A sum of squares for the transverse-field Ising model on an infinite chain with second-neighbour bonds

Each site has a spin ½ with Pauli matrices X, Y, Z, and a string is a product of these. H is the sum of h over all shifts of the site numbers. Enclose the ground-state energy per site, e₀, for
  (a) h = −3Z₁Z₂ − 3Z₁Z₃ − X₁
  (b) h = −4Z₁Z₂ − 4Z₁Z₃ − X₁
  (c) h = −2Z₁Z₂ − 2Z₁Z₃ − 5X₁

Bounds are rounded outwards (lower ones down, upper ones up). Unless stated otherwise, percentages come from the rounded numbers as printed.

(a) Giving each term its own lowest eigenvalue, e₀ ≥ −7. The aim is to write the energy as a constant plus squares A†A, whose means cannot be negative. H is unchanged by shifts. Average the ground state over them, and write ≃ between operators that then have equal means. In A†A, two strings with real coefficients leave a cross term only if they commute, and a relative factor i reverses that. Take
  A₁ = 8 − 8Z₁Z₃ − X₁ + iZ₁Y₃
    A₁†A₁ = 130 − 128Z₁Z₃ − 16X₁ − 16X₃ − 2Y₁Y₃ ≃ 130 − 128Z₁Z₃ − 32X₁ − 2Y₁Y₃
  A₂ = 8 − 8Z₃Z₄ − X₃ + iY₁Z₂ − iY₁Z₃
    A₂†A₂ = 131 − 128Z₃Z₄ − 16X₃ + 2Y₁Y₃ − 2Z₂Z₃ ≃ 131 − 130Z₁Z₂ − 16X₁ + 2Y₁Y₃
Let W = A₁†A₁ + A₂†A₂, and compare it with the energy term by term:
operator | coefficient in W | in 48h
Z₁Z₂ | −130 | −144
Z₁Z₃ | −128 | −144
X₁ | −32 − 16 = −48 | −48
Y₁Y₃ | −2 + 2 = 0 | 0
1 | 130 + 131 = 261 | 0
So 48h ≃ W − 261 − 14Z₁Z₂ − 16Z₁Z₃. As ⟨W⟩ ≥ 0 and no string's mean exceeds 1 in size, e₀ ≥ (−261 − 14 − 16)/48 = −97/16 = −6.0625.

For an upper bound, take the uniform mixture with Z₁Z₂ = Z₁Z₃ = 1, repeated every two sites. Only products of the fixed strings have nonzero means, so ⟨X₁⟩ = ⟨X₂⟩ = 0, ⟨Z₂Z₃⟩ = ⟨Z₂Z₄⟩ = 1. The terms of h and of its shift by 1 give e₀ ≤ [−3 − 3 − 3 − 3]/2 = −6.

Hence −6.0625 ≤ e₀ ≤ −6, a gap of 1.0% of the trial energy's depth below the spectrum's mean (at 0). A ring of 12 sites gives −6.042 (uncertified). Of the unrounded lower bound's slack in that ring, in shares rounded to add up, the squares in turn hold 22%, 57%, and the leftover terms 21%.

(b) Term by term, e₀ ≥ −9. Average as before. Take
  A₁ = 4 − 8Z₁Z₃ + iZ₁Y₃ + 4Z₁Z₄
    A₁†A₁ = 97 − 64Z₁Z₃ + 32Z₁Z₄ − 16X₃ − 64Z₃Z₄ ≃ 97 − 64Z₁Z₃ + 32Z₁Z₄ − 16X₁ − 64Z₁Z₂
Let W = A₁†A₁:
operator | in W | in 16h
Z₁Z₂ | −64 | −64
Z₁Z₃ | −64 | −64
X₁ | −16 | −16
Z₁Z₄ | 32 | 0
1 | 97 | 0
So 16h ≃ W − 97 − 32Z₁Z₄. Thus e₀ ≥ (−97 − 32)/16 = −129/16 = −8.0625.

For an upper bound, take the uniform mixture with Z₁Z₂ = Z₁Z₃ = 1, repeated every two sites. Then ⟨X₁⟩ = ⟨X₂⟩ = 0, ⟨Z₂Z₃⟩ = ⟨Z₂Z₄⟩ = 1. The terms of h and of its shift by 1 give e₀ ≤ [−4 − 4 − 4 − 4]/2 = −8.

Hence −8.0625 ≤ e₀ ≤ −8, a gap of 0.78% of the trial energy's depth below the spectrum's mean (at 0). A ring of 12 sites gives −8.031.

(c) Term by term, e₀ ≥ −9. Average as before. Take
  A₁ = 8 − 5Z₂Z₃ − 2Z₂Z₄ − 6X₂ − iY₁Z₂ + 3iZ₂Y₃
    A₁†A₁ = 139 − 80Z₂Z₃ − 32Z₂Z₄ − 96X₂ + 20Z₃Z₄ − 30X₃ + 12Y₁Y₂ − 36Y₂Y₃ − 6Y₁Y₃ ≃ 139 − 60Z₁Z₂ − 32Z₁Z₃ − 126X₁ − 24Y₁Y₂ − 6Y₁Y₃
  A₂ = 6 − 8X₃ − 3iY₂Z₃ − 7iZ₁Y₃ − 3iZ₃Y₄
    A₂†A₂ = 167 − 96X₃ + 48Y₂Y₃ − 112Z₁Z₃ + 48Y₃Y₄ + 18Y₂Y₄ ≃ 167 − 96X₁ + 96Y₁Y₂ − 112Z₁Z₃ + 18Y₁Y₃
Let W = 4A₁†A₁ + A₂†A₂:
operator | in W | in 120h
Z₁Z₂ | 4·(−60) = −240 | −240
Z₁Z₃ | 4·(−32) − 112 = −240 | −240
X₁ | 4·(−126) − 96 = −600 | −600
Y₁Y₂ | 4·(−24) + 96 = 0 | 0
Y₁Y₃ | 4·(−6) + 18 = −6 | 0
1 | 4·139 + 167 = 723 | 0
So 120h ≃ W − 723 + 6Y₁Y₃. Thus e₀ ≥ (−723 − 6)/120 = −6.075.

For an upper bound, take the state (unnormalized, with Z = 1 on ↑), repeated every two sites:
  |↑↑⟩ + 2|↑↓⟩ + 2|↓↑⟩ + 6|↓↓⟩ on sites 2 and 3, with ⟨X₂⟩ = ⟨X₃⟩ = 28/45, ⟨Z₂⟩ = ⟨Z₃⟩ = −7/9, ⟨Z₂Z₃⟩ = 29/45
A term's mean is the product of its parts' means in the blocks. The terms of h and of its shift by 1 give e₀ ≤ [−2·(−7/9)·(−7/9) − 2·(−7/9)·(−7/9) − 5·(28/45) − 2·(29/45) − 2·(−7/9)·(−7/9) − 5·(28/45)]/2 = −752/135 ≤ −5.5703.

Hence −6.075 ≤ e₀ ≤ −5.5703, a gap of 9.1% of the trial energy's depth below the spectrum's mean (at 0). A ring of 12 sites gives −5.676. The squares hold 33%, 56%, and the leftover terms 11%.